A wire with two sharp bends

A hard-walled strip of width 1 has mitred corners. Its centre line comes from infinity, turns 150° left at A, runs 4.5, turns 75° right at B, and goes on for ever. Bound the eigenvalues λₙ of −∇² below the continuum's edge π².

Bounds are rounded outwards (lower ones down, upper ones up), and the sector's radius is rounded down. Gaps and binding energies come from the printed numbers.

A 30° sector of radius 3.863 fits into the outer corner at A, out to the inner corner. The first zero of J₆ is below 9.937, so λ₁ ≤ (9.937/3.863)² ≤ 6.618, which is already below the edge.

Let the two leads start 1/4 beyond the first and last inner corners. Cut each lead off. A hard wall at the cut raises the levels. A Robin wall with the coefficient κ = √(t − ε), where t is that lead's threshold, can only lower any level that lies below the energy ε. With ε at the edge, finite elements (Lehmann–Goerisch from below, Ritz from above) bracket the count:

lead kept, in widths | Robin levels ≥ | hard levels ≤ | count | time
0 | 5.648, 9.176, 10.14 | 6.019, 10.23 | 1 to 2 | 0.4 s
1/2 | 5.798, 9.350, 10.07 | 5.856, 9.891 | 1 to 2 | 0.4 s
3/2 | 5.822, 9.470, 10.05 | 5.833, 9.613, 10.35 | 2 | 0.4 s

Putting ε at each level gives the lower bounds below, and trial tails that decay at the rate κ give the upper ones. Binding is the edge minus the upper bound.

n | κ | lower | upper | binding/edge | gap/binding
1 | 2.009 | 5.8255 | 5.8298 | 40.9% | 0.11%
2 | 0.5839 | 9.52810 | 9.52838 | 3.46% | 0.082%

So exactly two levels lie below the edge. By the same method, a lone bend has its lowest level in [9.5159, 9.5166] at 75° and [5.8233, 5.8309] at 150°. So by the upper bounds λ₁ binds 1.00 times as strongly as the sharpest bend alone. The table gives the trial probabilities (uncertified).

n | AB | both ends
1 | 50.0% | 50.0%
2 | 47.1% | 52.9%